A strict-correlation bound on the ground state of four electrons hopping on 10 sites of a simple cubic lattice

A finite lattice model has four spin-polarized electrons, at most one per site. The sites are A (2,0,0), B (1,0,1), C (2,0,1), D (2,1,1), E (0,0,2), F (1,0,2), G (2,0,2), H (1,1,2), J (2,1,2), K (0,0,3). The Coulomb pair energy 60/r is rounded to w = 60, 42, 35, 30, 27, 24, 21, 20, 17 at squared distances r² = 1, 2, 3, 4, 5, 6, 8, 9, 13. A trap 6r² around F gives the rounded site energies v = A 30, B 6, C 12, D 18, E 6, F 0, G 6, H 6, J 12, K 12. With n_i counting the particles on site i, the Hamiltonian is Ĥ = T + Σ v_i n_i + W, where W is the total repulsion and T hops with amplitude −t = −15 along the bonds AC, BC, BF, CD, CG, DJ, EF, EK, FG, FH, GJ, HJ. E₀ is its lowest eigenvalue.

Bounds are rounded outwards (lower ones down, upper ones up). Gaps come from the printed numbers.

The pair energies are
   B  C  D  E  F  G  H  J  K
A 42 60 42 21 27 30 24 27 17
B    60 42 42 60 42 42 35 27
C       60 27 42 60 35 42 21
D          24 35 42 42 60 20
E             60 30 42 27 60
F                60 60 42 42
G                   42 60 27
H                      60 35
J                         24

Upper bounds. Without hopping, the best configuration (list of occupied sites) is AGHK, with repulsion 30 + 24 + 17 + 42 + 27 + 35 = 175 and site energy 54, so E₀ ≤ 229. A trial vector from diagonalizing 210 states gives E₀ ≤ 166.10, with ⟨n⟩ = A 0.58, B 0.30, C 0.34, D 0.23, E 0.30, F 0.49, G 0.16, H 0.19, J 0.61, K 0.79 (rounding makes them total 3.99). Gaps are relative to the 62.90 that hopping gains.

Lower bounds. For any potential u, Ĥ = (T + Σ (v_i + u_i) n_i) + (W − Σ u_i n_i). The first part describes free fermions, and is at least the sum of its lowest filled levels, which are rounded down here. The second is classical, and is at least its minimum over the 210 configurations.
1. Take u = 0. The filled levels sum to −34.87 − 13.84 − 7.47 − 0.85 = −57.03. The classical minimum is 172, at ABJK. So E₀ ≥ 114.97 (gap 81%).
2. Take u = −v, which leaves bare hopping. The filled levels sum to −41.78 − 23.13 − 17.76 − 10.23 = −92.90. The classical minimum is 175 + 54 = 229, at AGHK. So E₀ ≥ 136.10 (gap 48%).
3. Take the mean field of the trial occupations, Σ_{j≠i} w_ij ⟨n_j⟩, rounded and shifted: u = (7, 60, 60, 55, 52, 60, 70, 67, 29, 0). The filled levels sum to 7.02 + 19.89 + 31.34 + 39.33 = 97.58. The classical minimum is 222 − 244 = −22, at DEGH. So E₀ ≥ 75.58 (gap 144%).
4. Maximize over u, which is Kohn–Sham theory with the strictly correlated functional, and round: u = (0, 38, 34, 27, 33, 45, 24, 32, 23, 11). The filled levels sum to −3.04 + 12.21 + 19.06 + 26.35 = 54.58. The classical minimum is 194 − 94 = 100, at ABEJ (tied with 9 others). So E₀ ≥ 154.58 (gap 18%).

Before u is rounded, mixtures of the free ground states and of the classical minima share one density, A 0.46, B 0.26, C 0.37, D 0.25, E 0.32, F 0.46, G 0.30, H 0.25, J 0.56, K 0.77 (uncertified). The determinant of the filled levels is itself a trial state, with energy at most 170.2. The gap of 11.52 has two sources: the trial vector lies 2.78 above step 4's sum of levels and 8.74 above its classical minimum. Eight of the vector's likeliest configurations are
configuration | repulsion W | Σu | W − Σu above its minimum | probability
AFJK | 27 + 27 + 17 + 42 + 42 + 24 = 179 | 79 | 0 | 0.138
CFJK | 42 + 42 + 21 + 42 + 42 + 24 = 213 | 113 | 0 | 0.087
ABJK | 42 + 27 + 17 + 35 + 27 + 24 = 172 | 72 | 0 | 0.070
ADFK | 42 + 27 + 17 + 35 + 20 + 42 = 183 | 83 | 0 | 0.045
AEFJ | 21 + 27 + 27 + 60 + 27 + 42 = 204 | 101 | 3 | 0.035
BCJK | 60 + 35 + 27 + 42 + 21 + 24 = 209 | 106 | 3 | 0.031
AEJK | 21 + 27 + 17 + 27 + 60 + 24 = 176 | 67 | 9 | 0.027
CEJK | 27 + 42 + 21 + 27 + 60 + 24 = 201 | 101 | 0 | 0.025

Changing the hopping, with u optimized anew and each gap relative to that hopping's gain:
t | E₀ ≥, with u = 0 | E₀ ≥, best u | E₀ ≤ | gap
1 | 188.8 | 227.338 | 228.592 | 307%
3 | 182.0 | 220.15 | 225.29 | 139%
10 | 144.6 | 183.29 | 193.45 | 29%
15 | 114.9 | 154.58 | 166.10 | 18%
30 | 23.7 | 64.27 | 77.65 | 8.8%
100 | −408.4 | −366.73 | −352.20 | 2.5%